From density inequalities to an energy bound: Fm⁹¹⁺

Fm⁹¹⁺ (fluorine-like fermium) has 9 electrons and a fixed nucleus, with H = Σᵢ(−½∇ᵢ² − 100/rᵢ) + W (continuum, nonrelativistic, atomic units), where W sums 1/rᵢⱼ over 36 pairs. A state with density ρ has kinetic energy T ≥ K∫ρ^(5/3) with K = 2.235 (Lieb–Thirring, with Frank, Hundertmark, Jex and Nam's constant), and ⟨W⟩ ≥ D(ρ) − C∫ρ^(4/3) with C = 1.68 (Lieb–Oxford), where D is the Hartree energy. Use them to bound Fm⁹¹⁺'s lowest energy E.

Bounds are rounded outwards (lower ones down, upper ones up). Gaps and percentages come from the printed numbers.

The Hartree–Fock determinant 1s² 2s² 2p⁵ ²P° gives E ≤ −18047. It has T = 18048 against K∫ρ^(5/3) = 12908, and a repulsion 154 below its Hartree energy against the allowance C∫ρ^(4/3) = 319 (ρ spherically averaged). So Lieb–Thirring gives away 5140, or 28% of T, and Lieb–Oxford 165.

Without W, Lieb–Thirring gives E ≥ −1.471 × 100² × 9^(1/3) ≥ −30599, where the exact shells give −100²(2/2 + 7/8) ≥ −18750. To keep W, use D(ρ) ≥ ∫Vρ − D(σ), which drops D(ρ − σ) ≥ 0. Here σ is a sum of Gaussians of charges q and radii a, with the potential V = Σq erf(r/a)/r. Then E ≥ 9μ − D(σ) + ∫min[Kρ^(5/3) − Cρ^(4/3) − (100/r − V + μ)ρ], minimized over ρ at each point. With (q, a) = (0.08, 0.00098), (0.47, 0.0046), (1.99, 0.014), (6.5, 0.038) and μ = −1000, E ≥ −29883. That is still 11133 below the bare shells.

Instead, apply Lieb–Thirring only to a share ε of T, just to tame the concave term, and keep the rest exact. As f(ρ) = εKρ^(5/3) − Cρ^(4/3) ≥ −C²ρ/(4εK), that costs about εT + 9C²/(4εK) = 18048ε + 2.84/ε, which suggests ε ≈ 0.013. The full bound is best at ε = 0.012, which leaves 9 electrons in h = −0.494∇² − 100/r + V − C²/(0.048K), a shift of about 26.3. Then (q, a) = (1.33, 0.0091), (3.36, 0.035), (4.32, 0.055) gives D(σ) ≤ 848.6 (the unrounded sum of self-energies near 77.5, 129, 135 and cross terms near 139, 116, 251) and, per electron, the lower bounds 1s² −4802.9, 2s² −1140.6, 2p⁵ −1122.8, so E ≥ −17501.0 − 848.6 ≥ −18350.

A better line under f is a tangent to its convex envelope g, taken at the local value of σ: f(ρ) ≥ g(σ) + g′(σ)(ρ − σ). For ε = 0.016, g = f above ρ = (C/(2εK))³ = 12961, where the determinant has about 2.3 electrons. Now h = −0.492∇² − 100/r + V + g′(σ), with (q, a) = (0.27, 0.0052), (1.42, 0.012), (7.24, 0.046). The tables give its terms at a few radii (adding V's parts as rounded), and then its filled levels beside the unscreened ones.

r | σ | V | g′(σ)
0.01 | 95000 | 27 + 108 + 175 = 310 | 21.9
0.02 | 20200 | 13 + 70 + 167 = 250 | −16.8
0.05 | 4100 | 5 + 28 + 127 = 160 | −19.7
0.1 | 118 | 2.7 + 14.2 + 72.2 = 89.1 | −19.7

subshell | electrons | −100²/(1.968n²) | determinant's orbital energy | level ≥
1s | 2 | −5081 | −4786 | −4776.2
2s | 2 | −1270 | −1124 | −1134.8
2p | 5 | −1270 | −1107 | −1119.9

With D(σ) ≤ 852.0 (the unrounded sum of self-energies near 5.59, 67.0, 455 and cross terms near 33.1, 47.6, 244) and ∫[σg′(σ) − g(σ)] ≤ 49.8, E ≥ −17421.5 − 852.0 − 49.8 ≥ −18324. Other shares, with σ refitted, give:

ε | constant shift: E ≥ | tangent: E ≥ | gain
0.004 | −18678 | −18677 | 1
0.008 | −18395 | −18392 | 3
0.03 | −18543 | −18376 | 167
0.06 | −19085 | −18535 | 550

Evaluating each step in the determinant splits the gap (uncertified):

step | constant, ε = 0.012 | tangent, ε = 0.016
Lieb–Oxford | 165.0 | 165.0
Lieb–Thirring on εT | 61.7 | 82.2
replacing f by a line | 72.9 | 26.0
D(ρ − σ) | 0.2 | 0.1
the rest (orbital relaxation, mesh and rounding) | 3.2 | 3.7

The pointwise, constant and tangent bounds miss the determinant by 66%, 1.7% and 1.5% of its energy. In the last, Lieb–Oxford causes 60% of the gap. The bound −18324 closes 61% of the bare shells' gap. Onsager's smearing, which needs no share of T, gives the best bound, E ≥ −18175. The pointwise, constant and tangent bounds took 0.3, 0.4 and 2 seconds, but the constant one started from the σ of Onsager's bound, which took 2.